Certified bond orders and spin correlations of tetravinylethylene in the Pariser–Parr–Pople model

The molecule is C₁₀H₁₂, with the SMILES C=CC(C=C)=C(C=C)C=C. Its 10 carbons, numbered in that order, have one π orbital each, and the nine bonds are 1–2–3–4–5, 6–7–8, 9–10, 3–6 and 6–9. The Hamiltonian is H = −Σ tᵢⱼhᵢⱼ + U Σ nᵢ↑nᵢ↓ + Σ Vᵢⱼ(nᵢ − 1)(nⱼ − 1), where hᵢⱼ = Σσ (c†ᵢσ cⱼσ + h.c.) hops along a bond. The hopping tᵢⱼ is 2.2 eV on 2–3, 3–4, 6–7 and 6–9, and 2.6 eV on the other bonds, with U = 11.26 eV. The geometry is idealized as flat, with bonds of 1.4 Å and 120° angles; 1–2–3–6, 6–3–4–5, 2–3–6–7, 3–6–7–8 and 3–6–9–10 are trans. The last sum has each pair of atoms once. At r Å apart, Vᵢⱼ is Ohno's form U/√(1 + (Ur/14.4)²) rounded to 0.01 eV, which at the shortest distances gives 7.59 eV at 1.40 Å, 5.25 eV at 2.425 Å and 4.68 eV at 2.80 Å.

Consider the lowest state of this finite lattice model with 10 π electrons and total spin S = Sᶻ = 0, or the equal mixture if there are several. We bound its expectation values of nine local operators X, such as h₁₂, n₁↑n₁↓ and S₁·S₂. A bond's order is ⟨hᵢⱼ⟩/2.

Bounds are rounded outwards (lower ones down, upper ones up). Ratios and percentages come from the printed numbers.

The Hückel levels are ±5.135, ±3.510, ±2.600 (twice) and ±0.975 eV, so 10 free electrons close a shell below a gap of 1.950 eV. Atom by atom, the frontier orbitals are (0.39, 0.15, −0.39, 0.15, 0.39, −0.39, 0.15, 0.39, 0.15, 0.39) at −0.975 eV and (0.39, −0.15, −0.39, −0.15, 0.39, 0.39, 0.15, −0.39, 0.15, −0.39) at 0.975 eV. A Lanczos vector of spin 0 over 63,504 determinants shows that the lowest singlet has ⟨H⟩ ≤ −21.2122 eV, against −19.5784 eV for the best determinant found, a correlation energy of 1.6338 eV. So that singlet's ⟨X⟩ lies between the least and greatest values over all moments that obey its ceiling on ⟨H⟩, make ⟨A†B⟩ a positive semidefinite matrix, and have ⟨A†Z⟩ = 0 for Z = Σnᵢ − 10 and the total Sᶻ and S⁺. They are also invariant under spin rotations, particle–hole conjugation and the four permutations of the atoms that preserve H. A and B run over 1, cᵢσ, nᵢ, nᵢ↑nᵢ↓, cᵢ↑cᵢ↓ and the spins Sᵢ and the families below, together with adjoints, spin-rotated images and i ↔ j.

level | added | moments | ⟨H⟩ ≥ | room under the ceiling | room/correlation energy | seconds for all X
1 | nᵢ↓cᵢ↑ on the 10 atoms | 91 | −24.2956 | 3.0834 | 189% | 1.1
2 | c†c and cc on all 45 pairs (the D, Q and G conditions); Sᶻᵢcⱼ↑ + S⁻ᵢcⱼ↓ on the 9 bonds | 511 | −21.3549 | 0.1427 | 8.7% | 14
3 | nᵢcⱼ↑ on the 9 bonds; c†ⱼ↓cᵢ↑cᵢ↓ on the 9 bonds; Sᶻᵢcₖ↑ + S⁻ᵢcₖ↓ on the 10 pairs i, k two bonds apart; the spin-½ parts of c†cc, one factor per atom, on the 10 connected triples | 1258 | −21.2707 | 0.0585 | 3.6% | 55
4 | stationarity conditions, ⟨[H, A†B]⟩ = 0, true of any eigenstate, for A and B of the form cᵢ↑ or nᵢ↓cᵢ↑ | 1275 | −21.2699 | 0.0577 | 3.5% | 54

Each end of each interval on ⟨X⟩ has its own verified certificate.

X | free electrons | level 1 | level 2 | level 3 | level 4 | symmetry-averaged trial state
h₁₂ | 1.819 | [1.02, 2.00] | [1.62, 1.84] | [1.681, 1.816] | [1.695, 1.808] | 1.766
h₂₃ | 0.797 | [0.09, 1.38] | [0.53, 0.85] | [0.576, 0.779] | [0.617, 0.737] | 0.661
h₃₆ | 1.426 | [−0.37, 1.99] | [1.14, 1.66] | [1.277, 1.599] | [1.313, 1.557] | 1.468
h₁₂ − h₂₃ | 1.022 | [−0.28, 1.86] | [0.79, 1.29] | [0.916, 1.226] | [0.972, 1.175] | 1.105
n₁↑n₁↓ | 0.250 | [0.04, 0.35] | [0.134, 0.193] | [0.146, 0.183] | [0.146, 0.183] | 0.165
n₃↑n₃↓ | 0.250 | [0.03, 0.45] | [0.139, 0.229] | [0.160, 0.217] | [0.162, 0.214] | 0.189
S₁·S₂ | −0.310 | [−0.65, 0.65] | [−0.485, −0.389] | [−0.468, −0.405] | [−0.465, −0.408] | −0.440
S₁·S₃ | 0.000 | [−0.64, 0.64] | [0.001, 0.083] | [0.015, 0.063] | [0.015, 0.063] | 0.038
S₂·S₃ | −0.059 | [−0.63, 0.63] | [−0.144, −0.036] | [−0.111, −0.044] | [−0.110, −0.046] | −0.070

Level 2 proves that bond 1–2 has a higher order than 2–3, that the interaction lowers ⟨n₁↑n₁↓⟩, that the interaction lowers ⟨S₁·S₂⟩, that the spins on atoms 1 and 3 are ferromagnetically correlated and that the interaction lowers ⟨n₃↑n₃↓⟩. Subtracting level 4's intervals of h₁₂ and h₂₃ would give [0.958, 1.191], 1.15 times as wide as bounding the difference itself. Stationarity narrows the intervals by 0% for S₁·S₃ up to 41% for h₂₃.

A worse trial state raises the ceiling. At level 3 the interval for h₂₃ then grows like this:

ceiling raised by | room | interval | width/√room
0 | 0.0585 | [0.576, 0.779] | 0.84
0.06 | 0.1185 | [0.533, 0.822] | 0.84
0.2 | 0.2585 | [0.465, 0.890] | 0.84
0.9 | 0.9585 | [0.273, 1.075] | 0.82

From the first row to the third, the width goes as the room to the power 0.50, near the ½ expected if the least energy at fixed ⟨X⟩ is quadratic in ⟨X⟩.